Proving Temple's hypothesis for ¹A′, ³A′ and ³A″ in LiH₂³⁺ (triangle with sides R and 3R/2 at 120°, R = 1.25 bohr)

Two electrons move in the continuum around fixed nuclei: H(1) is a distance R from H(2) and Li is 3R/2 from it, at an angle of 120°, where R = 1.25. In atomic units Ĥ = h₁ + h₂ + 1/r₁₂, with h = −∇²/2 − 1/r_H(1) − 1/r_H(2) − 3/r_Li. Energies omit the nuclear repulsion, 1/1.25 + 3/1.875 + 3/2.724 ≈ 3.501. The point group is Cs, with H(1) at (1.84, 0, 0), H(2) at (0.78, −0.66, 0) and Li at (−0.87, 0.22, 0). In each of the sectors ¹A′ (totally symmetric), ³A′ and ³A″ (transforming like z), the levels are E₀ ≤ E₁ ≤ …, with each multiplet counted once. How much repulsion must a bound on E₁ keep for Temple's inequality to bound E₀?

Bounds are rounded outwards (lower ones and ρ down, upper ones up). Gaps and widths come from the printed numbers, and the gaps are rounded up.

For a normalized ψ of K symmetrized correlated Gaussians, λ = ⟨Ĥ⟩ is an upper bound and r = (Ĥ − λ)ψ is the residual. If λ < ρ ≤ E₁, then (Ĥ − E₀)(Ĥ − ρ) ≥ 0, which gives Temple's E₀ ≥ λ − ‖r‖²/(ρ − λ). Even with half its kinetic energy, h is certified to stay above −10.9. So with T the electrons' kinetic energy and any s > 0, Ĥ + c ≥ (T + s)/2 for c = 21.8 + s/2. Dividing the product by Ĥ + c discounts the residual's short wavelengths, and gives the weighted bound E₀ ≥ λ − μ(ρ + c)/(ρ − λ) for a certified μ ≥ 2⟨r|(T + s)⁻¹|r⟩. Both norms are rounded up far enough to cover the rounding of λ.

The states of h below −0.599 are counted by the eigenvalues above 1 of its Birman–Schwinger kernel. Expanding that in 1950 Sturmians, with a bound on the rest, shows that eigenvalue number 30 is at most 0.985, so there are only 29: 19×a′ + 10×a″. Gaussian orbitals |i⟩ approximate those, and 5×a′ + 2×a″ more, marked °, allow for correlation. Bounds on their residuals prove h ≥ Σ eᵢ|i⟩⟨i| − 0.599(1 − P), where P projects on all 36. These are the main ones used below, with their radius about the centre of charge, their mean inverse distance from each kind of centre (which shows where they sit) and their e:

orbital | √⟨r²⟩ | ⟨1/r_H(1)⟩ | ⟨1/r_H(2)⟩ | ⟨1/r_Li⟩ | e
1a′ | 1.05 | 0.37 | 0.54 | 3.00 | −5.413
2a′ | 1.44 | 0.88 | 1.26 | 0.63 | −2.780
3a′ | 1.77 | 0.52 | 0.60 | 0.72 | −2.013
1a″ | 1.75 | 0.39 | 0.53 | 0.77 | −1.969
4a′ | 2.0 | 0.84 | 0.63 | 0.68 | −1.801
5a′ | 2.3 | 0.33 | 0.39 | 0.80 | −1.747
2a″ | 2.4 | 0.50 | 0.53 | 0.48 | −1.348
7a′ | 3.0 | 0.41 | 0.53 | 0.40 | −1.256
3a″ | 2.8 | 0.34 | 0.39 | 0.41 | −1.134
9a′ | 3.6 | 0.29 | 0.33 | 0.38 | −1.027
4a″ | 3.7 | 0.27 | 0.32 | 0.39 | −1.013
10a′ | 3.6 | 0.43 | 0.41 | 0.40 | −0.923
7a″ | 4.7 | 0.28 | 0.29 | 0.28 | −0.756
20a′° | 2.4 | 0.46 | 0.76 | 1.45 | −0.463
11a″° | 2.7 | 0.44 | 0.65 | 0.88 | −0.238
24a′° | 2.8 | 0.47 | 0.66 | 1.04 | −0.042

Without repulsion a configuration has its bare energy, the sum of its e. A state with an electron outside P is only known to lie above −5.413 − 0.599 = −6.012, a ceiling on every bound from these orbitals. Bazley's projection restores part of the repulsion: by Cauchy–Schwarz, 1/r₁₂ is at least the operator that is (Q r₁₂ Q)⁻¹ on a set Q of configurations and 0 elsewhere, so that replacement lowers every level. A bound is set either by an eigenvalue of the matrix inside Q or by something left outside. Q starts from the lowest two configurations. Each later step adds the lowest one outside if that holds the bound down, and otherwise the one that gains most at that step. The first few give a certificate: with their bare energies D on a diagonal and a rounded matrix M ≥ Q r₁₂ Q, completing squares in D + M⁻¹ − x leaves as many negative ones as there are eigenvalues below x. That is done with the exact M⁻¹ and shown rounded, without terms under 0.0005, and rounding M and x can leave it a little below the table's row for the same configurations. The conclusions use each table's last row, and not these short certificates. Each table also shows how far below λ the two bounds on E₀ fall with that ρ, rounded up.

¹A′ has 24·25/2 (a′⊗a′) + 12·13/2 (a″⊗a″) = 378 configurations. With K = 128 (15 s), λ = −9.1028725, ‖r‖² = 0.412, s = 5, c = 24.3 and μ = 4.50×10⁻⁶.

added to Q | its bare energy | ρ set by | ρ | ρ − λ | Temple gap | weighted gap
nothing |  | 1a′ 2a′ | −8.193 | 0.9098725 | 0.453 | 0.0000797
(1a′)² | −5.413 − 5.413 = −10.826 | 1a′ 2a′ | −8.193 | 0.9098725 | 0.453 | 0.0000797
1a′ 2a′ | −5.413 − 2.780 = −8.193 | Q's matrix | −7.684 | 1.4188725 | 0.291 | 0.0000527
1a′ 4a′ | −5.413 − 1.801 = −7.214 | Q's matrix | −7.665 | 1.4378725 | 0.287 | 0.0000521
1a′ 7a′ | −5.413 − 1.256 = −6.669 | Q's matrix | −7.662 | 1.4408725 | 0.286 | 0.0000520
1a′ 20a′° | −5.413 − 0.463 = −5.876 | Q's matrix | −7.660 | 1.4428725 | 0.286 | 0.0000519
1a′ 10a′ | −5.413 − 0.923 = −6.336 | Q's matrix | −7.655 | 1.4478725 | 0.285 | 0.0000518
all 378 |  | Q's matrix | −7.636 | 1.4668725 | 0.281 | 0.0000512

Dropping the repulsion already gives ρ > λ. For the first three, with x = −7.666:

rows of M | rows of M⁻¹, to four decimals | diagonal of D + M⁻¹ − x
0.733  −0.128  −0.042 | 1.3852  0.1028  0.0531 | −1.7748
−0.128  2.003  −0.537 | 0.1028  0.5430  0.1386 | 0.0160
−0.042  −0.537  2.135 | 0.0531  0.1386  0.5043 | 0.9563

The quadratic form is about −1.775(v₁ − 0.058v₂ − 0.030v₃)² + 0.958(v₃ + 0.148v₂)² + 0.0010v₂². Outside Q nothing is below 1a′ 3a′ at −7.426, so E₁ ≥ −7.666, against the table's −7.665.

³A′ has 24·23/2 (a′⊗a′) + 12·11/2 (a″⊗a″) = 342 configurations. With K = 256 (45 s), λ = −7.650606, ‖r‖² = 0.286, s = 5, c = 24.3 and μ = 5.08×10⁻⁶.

added to Q | its bare energy | ρ set by | ρ | ρ − λ | Temple gap | weighted gap
nothing |  | 1a′ 3a′ | −7.426 | 0.224606 | 1.28 | 0.000382
1a′ 2a′ | −5.413 − 2.780 = −8.193 | 1a′ 3a′ | −7.426 | 0.224606 | 1.28 | 0.000382
1a′ 3a′ | −5.413 − 2.013 = −7.426 | 1a′ 4a′ | −7.214 | 0.436606 | 0.656 | 0.000199
1a′ 4a′ | −5.413 − 1.801 = −7.214 | 1a′ 5a′ | −7.160 | 0.490606 | 0.583 | 0.000178
1a′ 5a′ | −5.413 − 1.747 = −7.160 | Q's matrix | −6.894 | 0.756606 | 0.379 | 0.000117
1a′ 9a′ | −5.413 − 1.027 = −6.440 | Q's matrix | −6.887 | 0.763606 | 0.375 | 0.000116
1a′ 24a′° | −5.413 − 0.042 = −5.455 | Q's matrix | −6.884 | 0.766606 | 0.374 | 0.000116
all 342 |  | Q's matrix | −6.859 | 0.791606 | 0.362 | 0.000112

Dropping the repulsion already gives ρ > λ. For the first three, with x = −6.894:

rows of M | rows of M⁻¹, to four decimals | diagonal of D + M⁻¹ − x
2.051  −0.154  −0.487 | 0.5160  0.0282  0.1107 | −0.7830
−0.154  1.862  0.243 | 0.0282  0.5464  −0.0539 | 0.0144
−0.487  0.243  2.208 | 0.1107  −0.0539  0.4832 | 0.1632

The quadratic form is about −0.783(v₁ − 0.036v₂ − 0.141v₃)² + 0.179(v₃ − 0.279v₂)² + 0.0015v₂². Outside Q nothing is below 1a′ 5a′ at −7.160, so E₁ ≥ −7.16.

³A″ has 24·12 (a′⊗a″) = 288 configurations. With K = 256 (71 s), λ = −6.745896, ‖r‖² = 0.401, s = 5, c = 24.3 and μ = 1.49×10⁻⁵.

added to Q | its bare energy | ρ set by | ρ | ρ − λ | Temple gap | weighted gap
nothing |  | 1a′ 2a″ | −6.761 | −0.015104 | no bound | no bound
1a′ 1a″ | −5.413 − 1.969 = −7.382 | 1a′ 2a″ | −6.761 | −0.015104 | no bound | no bound
1a′ 2a″ | −5.413 − 1.348 = −6.761 | 1a′ 3a″ | −6.547 | 0.198896 | 2.02 | 0.001330
1a′ 3a″ | −5.413 − 1.134 = −6.547 | 1a′ 4a″ | −6.426 | 0.319896 | 1.26 | 0.000833
1a′ 4a″ | −5.413 − 1.013 = −6.426 | Q's matrix | −6.359 | 0.386896 | 1.04 | 0.000691
1a′ 7a″ | −5.413 − 0.756 = −6.169 | Q's matrix | −6.354 | 0.391896 | 1.03 | 0.000683
1a′ 11a″° | −5.413 − 0.238 = −5.651 | Q's matrix | −6.346 | 0.399896 | 1.01 | 0.000669
all 288 |  | Q's matrix | −6.333 | 0.412896 | 0.972 | 0.000649

In this order it takes two configurations to lift ρ above λ. For the first three, with x = −6.36:

rows of M | rows of M⁻¹, to four decimals | diagonal of D + M⁻¹ − x
1.729  −0.360  0.009 | 0.5951  0.0805  −0.0007 | −0.4269
−0.360  2.661  −0.042 | 0.0805  0.3868  0.0056 | −0.0142
0.009  −0.042  2.794 | −0.0007  0.0056  0.3580 | 0.1710

The quadratic form is about −0.427(v₁ − 0.189v₂ + 0.002v₃)² + 0.171(v₃ + 0.032v₂)² + 0.0008v₂². Outside Q nothing is below 1a′ 4a″ at −6.426, so E₁ ≥ −6.426.

Below, E₀ is enclosed by λ and the smallest gap. Separate Ritz calculations bound E₁ from above. The width of E₀'s enclosure is given relative to the ionization energy (the ion's ground energy, from a separate trial function, less this level's upper bound: −5.406 + 9.102 = 3.696 for ¹A′, −5.406 + 7.650 = 2.244 for ³A′, −5.406 + 6.745 = 1.339 for ³A″).

sector | leading configurations of E₀ → E₁ (uncertified) | E₀ | width | E₁ | E₁ − E₀
¹A′ | (1a′)² (96%) → 1a′ 2a′ (93%) | [−9.1029237, −9.1028725] | 0.0014% | [−7.636, −7.598] | [1.466, 1.505]
³A′ | 1a′ 2a′ (97%) → 1a′ 3a′ (84%) | [−7.650718, −7.650606] | 0.0050% | [−6.859, −6.837] | [0.791, 0.814]
³A″ | 1a′ 1a″ (91%) → 1a′ 2a″ (86%) | [−6.746545, −6.745896] | 0.048% | [−6.333, −6.310] | [0.412, 0.437]

The second Ritz value of ψ's Gaussians, −7.586 in ¹A′ and −6.811 in ³A′, is above E₁ and would be a false ρ. The lowest triplet is ³A′, as the same methods give ³A″ ≥ −6.746545.